Boundary terms in a cluster bound for the Hubbard model on a chain with four-rings, hexagons and six sites per cell at n = 1

Spin-½ electrons move on an infinite one-dimensional lattice with sites A, B, C, D, E and F in each cell. Each cell's bonds, with the far end's cell offset in brackets, are of three types:
  α: A–D, A–E, C–D, C–E
  β: C–F, B–A(1)
  γ: D–D(1), E–E(1)
Coordination numbers are 3 for A and C, 1 for B and F, and 4 for D and E.

  H = −Σ_bonds t T_ij + Σ_sites (U/2) q_i²,

with T_ij = Σ_σ (c†_iσ c_jσ + h.c.) and q_i = n_i − 1. Here t = 1 and U = 8. There is n = 1 electron per site, and e is the ground-state energy per site.

Take the cluster A0 C0 D0 F0 D1, with sites numbered 1 to 5 in that order. Sites are named by position, so B1 is site B of cell 1. Which equalities between the means of equivalent operators raise its lower bound on e most, starting from equal weights?

Bounds are rounded outwards (lower ones down, upper ones up). Gaps and percentages come from the printed numbers.

Averaging a ground state over the lattice's symmetries keeps its energy and gives equivalent terms equal means. The equivalent sites are A ~ C, B ~ F and D ~ E. So if a cluster operator h has the same total coefficient, for each type of term, as one cell of H, then 6e = ⟨h⟩, which is at least the lowest level λ of h over all sectors of particle number and Sᶻ. Particle–hole symmetry makes a chemical potential unnecessary. A cluster's means refer to the lowest state of h, or to a mixture if there are several. The cluster has the bonds α 13 23, β 24, γ 35. Equal weights give
  h = −2(T_13 + T_23 + T_24 + T_35) + 4(q_1² + q_2² + q_3² + q_5²) + 8 q_4²,
and e ≥ −0.7089. The largest sector has 100 states. Some of the means that should agree are (uncertified)
  q_1² 0.111, q_2² 0.140;
  q_3² 0.235, q_5² 0.111;
  T_13 0.980, T_23 0.667.

Upper bounds come from trial states. Uncorrelated sites, filled at random so as to minimize just the on-site terms, have energy 0. A Hartree–Fock state in a doubled cell (local spins up to 0.48, hardly any net spin) gives e ≤ −0.3201. Matrix-product states of bond dimension 16, 40 and 100 give e ≤ −0.3595, −0.3818 and −0.3869. A gap is the distance from a lower bound to −0.3869, relative to the energy 0.3869 gained over the uncorrelated sites.

If operators O₁ and O₂ are equivalent in the lattice, a multiple of O₁ − O₂ may be added to h, and the best one forces ⟨O₁⟩ = ⟨O₂⟩. We write S_i for the spin at i, X_ij = Σ_σ (c†_iσ c_jσ + h.c.)(n_i,−σ − ½), Y_ij = Σ_σ (c†_iσ c_jσ + h.c.)(n_i,−σ − n_j,−σ)² and S_ij = ½ c†_i σ c_j + h.c. (σ being the Pauli matrices). For the five types of operator whose means disagree most, among simple ones on up to three orbitals, imposing just the most violated relation gives
  Y_13 − Y_23, with mean 0.335: e ≥ −0.7024;
  T_13 − T_23, with mean 0.313: e ≥ −0.7032;
  S_2·S_3 − S_1·S_3, with mean 0.179: e ≥ −0.7012;
  q_3² − q_5², with mean 0.124: e ≥ −0.6591;
  S_1·S_5 − S_2·S_5, with mean 0.087: e ≥ −0.7001.
Each step below makes such trials and keeps the best, reoptimizing all coefficients. An arrow is a translation, and ~ another symmetry.
step | O₁ | O₂ | their sites | ⟨O₁⟩, ⟨O₂⟩ before | both after | lower bound | its rise as a share of the starting gap
1 | q_3² | q_5² | D0 → D1 | 0.235, 0.111 | 0.200 | −0.6591 | 15%
2 | q_2² T_35 | q_1² T_35 | C0 D0 D1 ~ A0 D0 D1 | 0.151, 0.078 | 0.110 | −0.6528 | 2.0%
3 | T_13 | T_23 | A0 D0 ~ C0 D0 | 0.832, 0.474 | 0.657 | −0.6358 | 5.3%
4 | S_3·S_25 | S_3·S_15 | D0 C0 D1 ~ D0 A0 D1 | −0.186, −0.292 | −0.239 | −0.6312 | 1.4%
5 | q_2² | q_1² | C0 ~ A0 | 0.124, 0.095 | 0.116 | −0.6232 | 2.5%
6 | S_2·S_15 | S_1·S_25 | C0 A0 D1 ~ A0 C0 D1 | 0.041, −0.011 | 0.013 | −0.6214 | 0.6%
7 | X_15 | X_25 | A0 D1 ~ C0 D1 | 0.148, 0.118 | 0.119 | −0.6207 | 0.2%
8 | X_52 | X_51 | D1 C0 ~ D1 A0 | −0.001, −0.014 | −0.006 | −0.6203 | 0.1%
9 | X_21 | X_12 | C0 A0 ~ A0 C0 | 0.052, 0.031 | 0.044 | −0.6200 | 0.1%

At step 5 the largest mismatch, 0.030 between S_1·S_5 and S_2·S_5, would have gained 0.0008, against 0.0080 for the one kept. Steps 2, 4, 6, 7, 8 and 9 bring in operators that h did not contain. Rounded to three decimals, the final certificate adds to h
  4.339(q_3² − q_5²) − 0.143(q_2² T_35 − q_1² T_35) + 0.7(T_13 − T_23) + 0.503(S_3·S_25 − S_3·S_15) + 4.162(q_2² − q_1²) + 0.292(S_2·S_15 − S_1·S_25) + 0.235(X_15 − X_25) + 0.393(X_52 − X_51) + 0.177(X_21 − X_12).
With 0, 1, 2, … electrons the lowest levels are about 24.00, 12.26, 3.00, −3.20, −3.720, −3.720, −3.720, −3.20, 3.00, 12.26, 24.00. The proved minimum gives e ≥ −3.7199/6 ≥ −0.6200.

Optimizing the weights of H's terms imposes 3 relations and gives −0.6346. Whole families, with P_ij = c†_i↑ c†_i↓ c_j↓ c_j↑ + h.c. and R_kij = c†_k↑ c†_k↓ (c_i↓ c_j↑ + c_j↓ c_i↑) + h.c., add to that:
family | more relations | lower bound | share of that gap closed
+ S_k·S_ij | 2 | −0.6216 | 5.2%
+ q_i² q_j² | 2 | −0.6239 | 4.3%
+ q_k² S_i·S_j | 5 | −0.6242 | 4.2%
+ P_ij | 2 | −0.6244 | 4.1%
+ q_i q_j | 2 | −0.6247 | 4.0%
+ Y_ij | 1 | −0.6262 | 3.4%
+ X_ij | 3 | −0.6268 | 3.1%
+ q_k² T_ij | 3 | −0.6270 | 3.1%
+ S_i·S_j | 2 | −0.6307 | 1.6%
+ R_kij | 2 | −0.6334 | 0.5%
+ q_k T_ij | 2 | −0.6335 | 0.4%
+ the families on up to two orbitals together | 12 | −0.6198 | 6.0%
+ the families on up to three orbitals together | 26 | −0.6195 | 6.1%
The first eight families' largest mismatches at the optimized weights are S_3·S_25 −0.194 against S_3·S_15 −0.333; q_1² q_5² 0.067 against q_2² q_5² 0.028; q_1² S_3·S_5 0.001 against q_2² S_3·S_5 −0.024; P_25 −0.015 against P_15 −0.067; q_2 q_5 −0.015 against q_1 q_5 −0.067; Y_23 0.532 against Y_13 0.464; X_15 0.191 against X_25 0.103; q_5² T_13 0.180 against q_5² T_23 0.124.
The last row took 0.3 s from a warm start, and the nine chosen relations reach 99.4% of its gain over their starting point.

The gap 0.2326 of the best bound splits among the terms of H by the difference of their uncertified means:
term | coefficient per site | mean in the bound | in the best trial state | part of the gap
q_i² on A and C | 4/3 | 0.1164 | 0.0960 | −0.027
q_i² on B and F | 4/3 | 0.0567 | 0.0462 | −0.014
q_i² on D and E | 4/3 | 0.2048 | 0.1140 | −0.121
T_ij on α bonds | −2/3 | 0.6241 | 0.4589 | 0.110
T_ij on β bonds | −1/3 | 0.8375 | 0.7426 | 0.032
T_ij on γ bonds | −1/3 | 1.2841 | 0.5255 | 0.253

Result: −0.6195 ≤ e ≤ −0.3869, a gap of 60%. The lower bound comes from adding the families on up to three orbitals together, by a separate certificate that is not shown. The best mean-field energy found, −0.3201, is too high by 0.0668 to 0.2994.